A wire with seven sharp bends

A hard-walled strip of width 1 has mitred corners. Its centre line comes from infinity, turns 135° left at A, runs 2.5, turns 120° right at B, runs 1.5, turns 45° left at C, runs 2.5, turns 105° right at D, runs 1, turns 30° left at E, runs 1, turns 60° left at F, runs 2, turns 45° left at G, and goes on for ever. Bound the eigenvalues λₙ of −∇² below the continuum's edge π².

Bounds are rounded outwards (lower ones down, upper ones up), and the sector's radius is rounded down. Gaps and binding energies come from the printed numbers.

A 45° sector of radius 2.613 fits into the outer corner at A, out to the inner corner. The first zero of J₄ is below 7.589, so λ₁ ≤ (7.589/2.613)² ≤ 8.436, which is already below the edge.

Let the two leads start 1/4 beyond the first and last inner corners. Cut each lead off. A hard wall at the cut raises the levels. A Robin wall with the coefficient κ = √(t − ε), where t is that lead's threshold, can only lower any level that lies below the energy ε. With ε at the edge, finite elements (Lehmann–Goerisch from below, Ritz from above) bracket the count:

lead kept, in widths | Robin levels ≥ | hard levels ≤ | count | time
0 | 6.580, 8.117, 8.589, 9.686, 10.69 | 7.153, 8.279, 8.597, 10.17 | 3 to 4 | 0.6 s
1/2 | 6.800, 8.149, 8.591, 9.726, 10.56 | 6.903, 8.189, 8.594, 10.05 | 3 to 4 | 0.6 s
3/2 | 6.847, 8.164, 8.591, 9.762, 10.36 | 6.854, 8.170, 8.593, 9.914 | 3 to 4 | 0.6 s

Putting ε at each level gives the lower bounds below, and trial tails that decay at the rate κ give the upper ones. Binding is the edge minus the upper bound.

n | κ | lower | upper | binding/edge | gap/binding
1 | 1.737 | 6.8491 | 6.8512 | 30.6% | 0.070%
2 | 1.304 | 8.16699 | 8.16746 | 17.2% | 0.028%
3 | 1.129 | 8.59215 | 8.59243 | 12.9% | 0.022%
4 | 0.2537 | 9.805123 | 9.805173 | 0.65% | 0.078%

So exactly four levels lie below the edge, and the hard walls miss one. By the same method, a lone bend has its lowest level in [9.8597, 9.8599] at 30°, [9.8208, 9.8210] at 45°, [9.7195, 9.7199] at 60°, [8.6429, 8.6454] at 105°, [7.9131, 7.9186] at 120° and [6.9769, 6.9784] at 135°. So by the upper bounds λ₁ binds 1.04 times as strongly as the sharpest bend alone. The table gives the trial probabilities (uncertified).

n | AB | BC | CD | DE | EF | FG | both ends
1 | 52.5% | 5.5% | 0.2% | <0.1% | <0.1% | <0.1% | 41.8%
2 | 38.1% | 45.8% | 4.6% | 0.5% | 0.1% | <0.1% | 10.9%
3 | 1.0% | 0.9% | 44.4% | 40.2% | 10.7% | 2.6% | 0.2%
4 | 0.1% | 0.1% | 3.3% | 0.7% | 5.7% | 37.8% | 52.3%